A one-dimensional complex A₃BC with contact forces

The real line holds three bosons A of mass 3 and charge −1, one particle B of mass 4 and charge −1 and one particle C of mass 3 and charge 4. H = Σpᵢ²/2mᵢ + Σgᵢⱼδ(xᵢ − xⱼ) over ten pairs (ħ = 1), with the charges' products g(AA) = 1, g(AB) = 1, g(AC) = −4 and g(BC) = −4. Is A₃BC stable, and where is the bottom E of its spectrum?

Decimal bounds, including those on the margin of stability, are rounded outwards (lower ones down, upper ones up). Percentages come from the printed bounds.

A pair of reduced mass μ has the cusp exp(−κ|x|), with κ = −μg: κ(AA) = −1 × 3/2 = −3/2, κ(AB) = −1 × 12/7 = −12/7, κ(AC) = 4 × 3/2 = 6 and κ(BC) = 4 × 12/7 = 48/7. So AC is bound at −½ × 6 × 4 = −12 and BC is bound at −½ × 48/7 × 4 = −96/7.

Hall–Post: the internal kinetic energy is the sum of the pairs' relative ones with weights (mᵢ + mⱼ)/16, and each weight divides that pair's energy. Dropping the AA and AB repulsion leaves E ≥ −3 × 12/(3/8) − (96/7)/(7/16) = −6240/49 ≥ −127.3470.

Barta: E is at least the least Hψ/ψ of any positive ψ. The product ψ of the ten cusps cancels every δ, and decays in each gap at the rate a = Σκ of the pairs spanning it. With vᵢ = −∂ᵢ ln ψ/mᵢ, the ten orderings up to reflection have
ordering | a | v | Hψ/ψ = −Σ½mv² | probability, rounded to sum to 1
AAABC | 9/7, 39/7, 90/7, 174/7 | −3/7, −10/7, −17/7, −3, 58/7 | −6525/49 | 0.0077
AAACB | 9/7, 39/7, 90/7, 12/7 | −3/7, −10/7, −17/7, 26/7, 3/7 | −1629/49 | 0.1118
AABAC | 9/7, 39/7, 99/7, 174/7 | −3/7, −10/7, −15/7, −25/7, 58/7 | −6597/49 | 0.0070
AABCA | 9/7, 39/7, 99/7, 9/7 | −3/7, −10/7, −15/7, 30/7, 3/7 | −1977/49 | 0.1355
AACAB | 9/7, 39/7, 45/7, 12/7 | −3/7, −10/7, −2/7, 11/7, 3/7 | −369/49 | 0.2236
AACBA | 9/7, 39/7, 45/7, 9/7 | −3/7, −10/7, −2/7, 9/7, 3/7 | −345/49 | 0.2981
ABAAC | 9/7, 45/7, 99/7, 174/7 | −3/7, −9/7, −18/7, −25/7, 58/7 | −6645/49 | 0.0061
ABACA | 9/7, 45/7, 99/7, 9/7 | −3/7, −9/7, −18/7, 30/7, 3/7 | −2025/49 | 0.1175
ACAAB | 9/7, 99/7, 45/7, 12/7 | −3/7, −30/7, 18/7, 11/7, 3/7 | −2049/49 | 0.0881
BAAAC | 12/7, 45/7, 99/7, 174/7 | −3/7, −11/7, −18/7, −25/7, 58/7 | −6669/49 | 0.0046
The least value, in BAAAC, proves E ≥ −6669/49 ≥ −136.1021. The probabilities go as 1/Πa, and averaging with their unrounded values gives E ≤ −24.9204.

The v need not be a gradient. Squaring ∂ᵢ + mᵢvᵢ proves E ≥ −max Σ½mv² whenever the separation speeds of two neighbours, before and after their exchange, add up to at least −2g: −2 for AA, −2 for AB, 8 for AC and 8 for BC. The optimum rounds to this, with v reversed and negated in mirror images.
ordering | v | Σ½mv²
AAABC | 0, −0.48, −1.48, −1.97, 4.6 | 43.133
AAACB | −0.93, −1.93, −2.93, 1.67, 3.1 | 43.1654
AABAC | 0, −0.37, −1.12, −2.63, 4.47 | 43.06085
AABCA | −0.8, −1.8, −2.39, 2.45, 3.35 | 43.0817
AACAB | −2.14, −3.14, −0.31, 3.09, 1.86 | 43.0443
AACBA | −2.14, −3.14, −0.4, 2.76, 1.99 | 43.07415
ABAAC | 0, −0.29, −1.54, −2.54, 4.45 | 43.10675
ABACA | −0.72, −1.52, −2.93, 2.33, 3.34 | 43.1525
ACAAB | −3.33, −2.3, 2.87, 1.87, 0.67 | 43.06685
BAAAC | 0, −0.49, −1.49, −2.49, 4.48 | 43.09605
In AACBA, for instance, AA has 2 × (−1) = −2, AC has 2.74 + 5.26 = 8 with ACABA, CB has 3.16 + 4.84 = 8 with AABCA and BA has −0.77 − 1.23 = −2 with AACAB. Hence E ≥ −43.1654.

For an upper bound, let the rate in a gap depend freely on the two groups that it separates: a = 4.9 for A–A₂BC, 6.2 for B–A₃C, 18.7 for C–A₃B, 10.2 for A₂–ABC, 11.2 for AB–A₂C, 15.4 for AC–A₂B and 14.8 for BC–A₃.
ordering | probability | v | Σ½mv² | contacts Σga
AAABC | 0.0397 | −49/30, −53/30, −23/15, −0.975, 187/30 | 72.39 | 4.9 + 10.2 + 14.8 − 74.8 = −44.9
AAACB | 0.1196 | −49/30, −53/30, −23/15, 43/15, 1.55 | 29.34 | 4.9 + 10.2 − 59.2 − 24.8 = −68.9
AABAC | 0.0381 | −49/30, −53/30, −1.3, −1.1, 187/30 | 72.16 | 4.9 + 10.2 + 15.4 − 74.8 = −44.3
AABCA | 0.1454 | −49/30, −53/30, −1.3, 3.5, 49/30 | 34.44 | 4.9 + 10.2 − 61.6 − 19.6 = −66.1
AACAB | 0.1580 | −49/30, −53/30, −1/3, 5/3, 1.55 | 17.82 | 4.9 − 40.8 − 44.8 + 6.2 = −74.5
AACBA | 0.2000 | −49/30, −53/30, −1/3, 1.575, 49/30 | 17.81 | 4.9 − 40.8 − 44.8 + 4.9 = −75.8
ABAAC | 0.0347 | −49/30, −1.575, −1.4, −1.1, 187/30 | 72.00 | 4.9 + 11.2 + 15.4 − 74.8 = −43.3
ABACA | 0.1324 | −49/30, −1.575, −1.4, 3.5, 49/30 | 34.28 | 4.9 + 11.2 − 61.6 − 19.6 = −65.1
ACAAB | 0.1047 | −49/30, −3.5, 1.4, 5/3, 1.55 | 34.29 | −19.6 − 61.6 + 11.2 + 6.2 = −63.8
BAAAC | 0.0274 | −1.55, −5/3, −1.4, −1.1, 187/30 | 72.01 | 6.2 + 11.2 + 15.4 − 74.8 = −42
The unrounded entries give E ≤ −33.0869, and sums of 3, 8 and 24 such functions, with identical particles told apart and then symmetrized, give −34.4136, −35.1450 and −35.5675 (4.0 s).

Against E ≤ −35.5675, relative gaps are 258% for Hall–Post, 283% for Barta and 21% for the unrounded v, whose bound is −43.0978 (40 ms). Dropping the AA repulsion lowers that to −49.853. Dropping the AB repulsion lowers that to −50.284. Uncertified, the optimum's multipliers (and the trial state) give probability 0.126 (0.176) to AACBA, 0.124 (0.141) to AABCA and 0.101 (0.139) to AACAB, the trial state's three likeliest orderings, while ⟨δ⟩ is 1.60 (2.34) for AA, 1.73 (2.63) for AB, 5.78 (5.11) for AC and 6.72 (6.15) for BC.

The same bound on the fragments gives thresholds of at least −34.8424 for A + A₂BC, at least −32.7552 for B + A₃C, at least −25.0555 for A₂ + ABC, at least −23.0852 for AB + A₂C, −96/7 for BC + A₃, −12 for AC + A₂B and 0 for C + A₃B. So A₃BC is stable, by at least 0.7251, or about 2.0% of |E|.